From D towards DQG, one inequality at a time: stibine (SbH₃), (8e, 7o)

The model geometry is C3v, with these bond lengths in Å: each Sb–H 1.72. Angle: H1–Sb–H2 91°. H is the Coulomb Hamiltonian of 8 electrons in the 7 natural orbitals of a ¹A′ CASSCF/def2-SVP (core potential on Sb) solution, with 9 inner orbitals (6 a′, 3 a″) kept full. This finite model is defined by its integrals in double precision, and its lower bounds say nothing about the continuum.

Orbitals (Cs labels; main atomic weights):
1 (a′): on Sb; Sb 5s 80%, H 1s 11%
2 (a′): σ(Sb–H); Sb 5p 62%, H 1s 37%
3 (a′): σ(Sb–H1); Sb 5p 43%, H1 1s 38%
4 (a″): σ(Sb–H2, Sb–H3); H2/H3 1s 56%, Sb 5p 43%
5 (a′): σ*(Sb–H1); Sb 5p 55%, H1 1s 29%
6 (a″): σ*(Sb–H2, Sb–H3); Sb 5p 55%, H2/H3 1s 43%
7 (a′): σ*(Sb–H); H 1s 49%, Sb 5p 30%

The determinant Φ with occupations |2222000⟩ lies at −240.9672 hartree. E is H's lowest singlet eigenvalue, in millihartree (mEh) from there, and −E will be called the correlation energy. Starting from the D lower bound, how much does each short violated inequality of type Q or G buy?

Energy bounds are rounded outwards (lower ones down, upper ones up). The gaps and percentages that follow come from the printed numbers.

⟨H⟩ is linear in the one- and two-electron density matrices (the moments), so its minimum under conditions that every state obeys is a lower bound, here certified in interval arithmetic. The minimizing moments are called the optimum. With annihilators a, occupations n = a†a and their total N, ⟨B†B⟩ ≥ 0 for any linear combination B of monomials aa (D), a†a† (Q) or a†a (G). The moments are spin-invariant, and obey the sum rules ⟨X(N − 8)⟩ = ⟨XS_z⟩ = 0 for X = 1 or a†a.

Full CI (260 ¹A′ functions) gives a state Ψ with the leading weights |2222000⟩ 0.947, |2202200⟩ 0.0068, |2220020⟩ 0.0068, |2112101⟩ 0.0060, |2121011⟩ 0.0060, |2211110⟩ 0.0035 and occupations 1.995, 1.972, 1.962, 1.962, 0.039, 0.039, 0.030. Ψ proves E ≤ −55.16 and is numerically exact, so a lower bound's gap to that is its own slack. D gives E ≥ −2424.9, a gap of 4296% of the correlation energy, and DQG gives E ≥ −59.77 (8.4%, in 0.08 s). Each step below finds a few monomials that expose a violation in the last optimum, imposes the condition on all their combinations (a small block of its matrix), and minimizes again. Progress is given as a share of the way from D to DQG. Moments are uncertified, and those of the D optimum include the occupations 2.869, 0.952, 1.950, 1.950, 0.109, 0.109, 0.060.

Step 1. The optimum violates G on orbitals 1 [on Sb] and 4 [σ(Sb–H2, Sb–H3)]. Take B₁ = a†₄↑a₁↓ and B₂ = a†₁↑a₄↓.
rounded mean of | Ψ | D
B₁†B₁ = n₁↓(1−n₄↑) = n₁↓ − n₁↓n₄↑ | 0.019 | 0.180
B₂†B₂ = (1−n₁↑)n₄↓ = n₄↓ − n₁↑n₄↓ | 0.002 | −0.279
B₁†B₂ = a†₁↓a₄↑a†₁↑a₄↓ = −a†₁↑a†₁↓a₄↓a₄↑ | −0.003 | 1.691
The last column's −0.279 for B₂ is already impossible, and the cross term makes it worse. For B = B₁ − B₂, ⟨B†B⟩ = 0.180 − 0.279 − 2×1.691 = −3.481, against 0.027 in Ψ. Then E ≥ −2414.8, up by 10.1, and 0.4% of the way.

Step 2. The optimum violates G on orbitals 1 [on Sb] and 3 [σ(Sb–H1)]. Take B₁ = a†₁↑a₃↓ and B₂ = a†₃↑a₁↓.
rounded mean of | Ψ | after step 1
B₁†B₁ = (1−n₁↑)n₃↓ = n₃↓ − n₁↑n₃↓ | 0.002 | −0.648
B₂†B₂ = n₁↓(1−n₃↑) = n₁↓ − n₁↓n₃↑ | 0.019 | −1.075
B₁†B₂ = a†₃↓a₁↑a†₃↑a₁↓ = −a†₃↑a†₃↓a₁↓a₁↑ | −0.003 | 2.845
The last column's −1.075 for B₂ is already impossible, and the cross term makes it worse. For B = B₁ − B₂, ⟨B†B⟩ = −0.648 − 1.075 − 2×2.845 = −7.413, against 0.027 in Ψ. Then E ≥ −2058.9, up by 355.9, and 15% of the way.

Step 3. The optimum violates G on orbitals 1 [on Sb] and 2 [σ(Sb–H)]. For B = a†₁↑a₂↓, B†B = (1−n₁↑)n₂↓ = n₂↓ − n₁↑n₂↓ has the mean 0.002 in Ψ, but −0.866 in that optimum. Then E ≥ −1969.6, up by 89.3, and 19% of the way.

Step 4. The optimum violates G on orbitals 1 [on Sb], 2 [σ(Sb–H)] and 3 [σ(Sb–H1)]. Take B₁ = a†₁↑a₃↑ and B₂ = a†₂↑a₃↑.
rounded mean of | Ψ | after step 3
B₁†B₁ = (1−n₁↑)n₃↑ = n₃↑ − n₁↑n₃↑ | 0.002 | −0.287
B₂†B₂ = (1−n₂↑)n₃↑ = n₃↑ − n₂↑n₃↑ | 0.014 | −0.350
B₁†B₂ = −n₃↑a†₂↑a₁↑ | 0.000 | 1.165
The last column's −0.350 for B₂ is already impossible, and the cross term makes it worse. For B = B₁ − B₂, ⟨B†B⟩ = −0.287 − 0.350 − 2×1.165 = −2.967, against 0.016 in Ψ. Then E ≥ −1914.6, up by 55.0, and 22% of the way.

Step 5. The optimum violates G on orbitals 2 [σ(Sb–H)] and 4 [σ(Sb–H2, Sb–H3)]. Take B₁ = a†₂↑a₄↑ and B₂ = a†₄↓a₂↓.
rounded mean of | Ψ | after step 4
B₁†B₁ = (1−n₂↑)n₄↑ = n₄↑ − n₂↑n₄↑ | 0.014 | −0.111
B₂†B₂ = n₂↓(1−n₄↓) = n₂↓ − n₂↓n₄↓ | 0.019 | −0.471
B₁†B₂ = a†₄↑a₂↑a†₄↓a₂↓ = a†₄↑a†₄↓a₂↓a₂↑ | 0.006 | −1.633
The last column's −0.471 for B₂ is already impossible, and the cross term makes it worse. For B = B₁ + B₂, ⟨B†B⟩ = −0.111 − 0.471 − 2×1.633 = −3.848, against 0.045 in Ψ. Then E ≥ −1847.8, up by 66.8, and 24% of the way.

Step 6. The optimum violates G on orbitals 1 [on Sb] and 4 [σ(Sb–H2, Sb–H3)]. For B = a†₁↑a₄↑, B†B = (1−n₁↑)n₄↑ = n₄↑ − n₁↑n₄↑ has the mean 0.002 in Ψ, but −0.903 in that optimum. Then E ≥ −1800.7, up by 47.1, and 26% of the way.

Step 7. The optimum violates G on orbitals 3 [σ(Sb–H1)] and 4 [σ(Sb–H2, Sb–H3)]. For B = a†₄↑a₃↓, B†B = n₃↓(1−n₄↑) = n₃↓ − n₃↓n₄↑ has the mean 0.015 in Ψ, but −0.919 in that optimum. Then E ≥ −1793.2, up by 7.5, and 27% of the way.

Step 8. The optimum violates G on orbitals 3 [σ(Sb–H1)] and 4 [σ(Sb–H2, Sb–H3)]. Take B₁ = a†₃↑a₄↑ and B₂ = a†₄↓a₃↓.
rounded mean of | Ψ | after step 7
B₁†B₁ = (1−n₃↑)n₄↑ = n₄↑ − n₃↑n₄↑ | 0.019 | −0.227
B₂†B₂ = n₃↓(1−n₄↓) = n₃↓ − n₃↓n₄↓ | 0.019 | −0.444
B₁†B₂ = a†₄↑a₃↑a†₄↓a₃↓ = a†₄↑a†₄↓a₃↓a₃↑ | 0.004 | −1.419
The last column's −0.444 for B₂ is already impossible, and the cross term makes it worse. For B = B₁ + B₂, ⟨B†B⟩ = −0.227 − 0.444 − 2×1.419 = −3.509, against 0.046 in Ψ. Then E ≥ −1757.5, up by 35.7, and 28% of the way.

Step 9. The optimum violates G on orbitals 1 [on Sb] and 2 [σ(Sb–H)]. Take B₁ = a†₂↓a₁↓ and B₂ = a†₁↑a₂↑.
rounded mean of | Ψ | after step 8
B₁†B₁ = n₁↓(1−n₂↓) = n₁↓ − n₁↓n₂↓ | 0.014 | −0.216
B₂†B₂ = (1−n₁↑)n₂↑ = n₂↑ − n₁↑n₂↑ | 0.002 | −0.337
B₁†B₂ = a†₁↓a₂↓a†₁↑a₂↑ = a†₁↑a†₁↓a₂↓a₂↑ | 0.002 | −1.011
The last column's −0.337 for B₂ is already impossible, and the cross term makes it worse. For B = B₁ + B₂, ⟨B†B⟩ = −0.216 − 0.337 − 2×1.011 = −2.575, against 0.020 in Ψ. Then E ≥ −1718.9, up by 38.6, and 30% of the way.

Step 10. The optimum violates G on orbitals 2 [σ(Sb–H)] and 3 [σ(Sb–H1)]. Take B₁ = a†₂↑a₃↑ and B₂ = a†₃↓a₂↓.
rounded mean of | Ψ | after step 9
B₁†B₁ = (1−n₂↑)n₃↑ = n₃↑ − n₂↑n₃↑ | 0.014 | 0.302
B₂†B₂ = n₂↓(1−n₃↓) = n₂↓ − n₂↓n₃↓ | 0.019 | 0.046
B₁†B₂ = a†₃↑a₂↑a†₃↓a₂↓ = a†₃↑a†₃↓a₂↓a₂↑ | 0.006 | −1.218
In the last column the cross term's size exceeds the Cauchy–Schwarz limit √(0.302×0.046) = 0.118. For B = B₁ + B₂, ⟨B†B⟩ = 0.302 + 0.046 − 2×1.218 = −2.088, against 0.045 in Ψ. Then E ≥ −1639.3, up by 79.6, and 33% of the way.

Some later steps, taken in the same way:
step | type | the block's lowest eigenvalue | E ≥ | of the way | gap over −E
15 | Q | −0.42 | −1506.0 | 39% | 2630%
20 | G | −0.46 | −1411.5 | 43% | 2459%
30 | Q | −0.35 | −1142.9 | 54% | 1972%
40 | Q | −0.23 | −970.5 | 61% | 1659%

At step 10, withdrawing the block of step 1, 2, 3, 4, 5, 6, 7, 8, 9 or 10 would cost 114.6, 108.4, 115.0, 206.7, 235.7, 119.7, 67.1, 111.6, 109.1 or 79.6 mEh. After step 40, the whole matrices still have an eigenvalue of −0.84 in Q and −2.4 in G.